Temple and Schur bounds for Fe₃Co as a sulfide-bridged chain

Site 1 is Co²⁺ (s = 3/2); sites 2, 4 are Fe²⁺ (s = 2); site 3 is Fe³⁺ (s = 5/2). H = Σ J Sᵢ·Sⱼ over 3 bonds (model values, cm⁻¹):
J = 150 on 1–2, 2–3, 3–4
Bound E(S), the lowest energy of total spin S, and find the ground state's spin.

Bounds are rounded outwards (lower ones down, upper ones up), and the squared elements w and the terms of Schur's sum are rounded up. Errors and differences come from the printed numbers.

With S(…) summing spins, H is H₀ = 150 S(1,3)·S(2,4) plus V = −150 S₁·S₄. If S(1,3) and S(2,4) have spins a and b, H₀ has Kambe's levels ε = −75 a(a+1) − 75 b(b+1) + 75 S(S+1). Also −150 S₁·S₄ ≥ −150×(3/2)×2 = −450.

By Weyl, a sector's nth level is at least its nth ε − 450; ρ is this bound for n = 2. Its first Kambe state has ⟨H⟩ = η ≥ E, where each bond of V adds J × projection factors × the dot product of the groups it joins. V's squared elements w to other states follow from 6j symbols, and only nonzero ones are listed. Temple gives E ≥ η − Σw/(ρ − η) if η < ρ. The Schur complement gives E ≥ L if L < ρ and Σ w/(ε − 450 − L) ≤ η − L.

S = 0, 4 multiplets: (a, b) = (4, 4) at ε = −3000, (3, 3) at −1800, (2, 2) at −900, (1, 1) at −300.
  η = −3000 − 150×(3/8)×(1/2)×(−20) = −2437.5, and ρ = −2250.
  To (3, 3) at −1800: w = 150²×135/112 < 27121
  Temple: E ≥ −2437.5 − 27121/187.5 ≥ −2582.2.
  Schur: L = −2533.3 works, as 27121/283.3 ≤ 95.74 ≤ 95.8.

S = 1, 11 multiplets: (a, b) = (4, 4) at ε = −2850, (3, 4) at −2250, (4, 3) at −2250, (3, 3) at −1650, …
  η = −2850 − 150×(3/8)×(1/2)×(−19) = −2315.625, and ρ = −2700.
  To (3, 4) at −2250: w = 150²×75/256 < 6592
  To (4, 3) at −2250: w = 150²×45/256 < 3956
  To (3, 3) at −1650: w = 150²×2025/1792 < 25426
  Temple fails, as η ≥ ρ.
  Schur: L = −2728.4 works, as 6592/28.4 + 3956/28.4 + 25426/628.4 ≤ 232.12 + 139.3 + 40.47 = 411.89 ≤ 412.775.

S = 2, 15 multiplets: (a, b) = (4, 4) at ε = −2550, (3, 4) at −1950, (4, 3) at −1950, (2, 4) at −1500, …
  η = −2550 − 150×(3/8)×(1/2)×(−17) = −2071.875, and ρ = −2400.
  To (3, 4) at −1950: w = 150²×1485/1792 < 18646
  To (4, 3) at −1950: w = 150²×891/1792 < 11188
  To (3, 3) at −1350: w = 150²×12375/12544 < 22197
  Temple fails, as η ≥ ρ.
  Schur: L = −2479.6 works, as 18646/79.6 + 11188/79.6 + 22197/679.6 ≤ 234.25 + 140.56 + 32.67 = 407.48 ≤ 407.725.

S = 3, 16 multiplets: (a, b) = (4, 4) at ε = −2100, (3, 4) at −1500, (4, 3) at −1500, (2, 4) at −1050, …
  η = −2100 − 150×(3/8)×(1/2)×(−14) = −1706.25, and ρ = −1950.
  To (3, 4) at −1500: w = 150²×675/448 < 33901
  To (4, 3) at −1500: w = 150²×405/448 < 20341
  To (3, 3) at −900: w = 150²×2475/3136 < 17758
  Temple fails, as η ≥ ρ.
  Schur: L = −2097.6 works, as 33901/147.6 + 20341/147.6 + 17758/747.6 ≤ 229.69 + 137.82 + 23.76 = 391.27 ≤ 391.35.

Diagonalization certifies −2468.401 ≤ E(0) ≤ −2468.400. Errors from that upper end, relative to η − E ≈ −2437.5 + 2468.4 = 30.9, with Schur and Ritz keeping the lowest Kambe states exactly:
  Weyl: ≥ −3450 (3177%)
  Temple: ≥ −2582.2 (368%)
  1 state: ≥ −2533.3 (210%), ≤ −2437.5 (100%)
  2 states: ≥ −2469.11 (2.3%), ≤ −2466.6 (5.8%)
  3 states: ≥ −2468.415 (0.049%), ≤ −2468.333 (0.22%)
With the true second level, about −1628.0, in place of ρ, Temple's formula would give −2437.5 − 27121/809.5 ≈ −2471.0, an error of 8.4%.

For other spins Weyl gives E(4) ≥ −1950 from (4, 4), E(5) ≥ −1200 from (4, 4), E(6) ≥ −300 from (4, 4), and no less for the rest. That leaves S = 0, 1 and 2 open. With every sector diagonalized, E(0) ≤ −2468.4 and any other spin has E ≥ −2376.34, so 0 is lowest, by at least 92.06 cm⁻¹.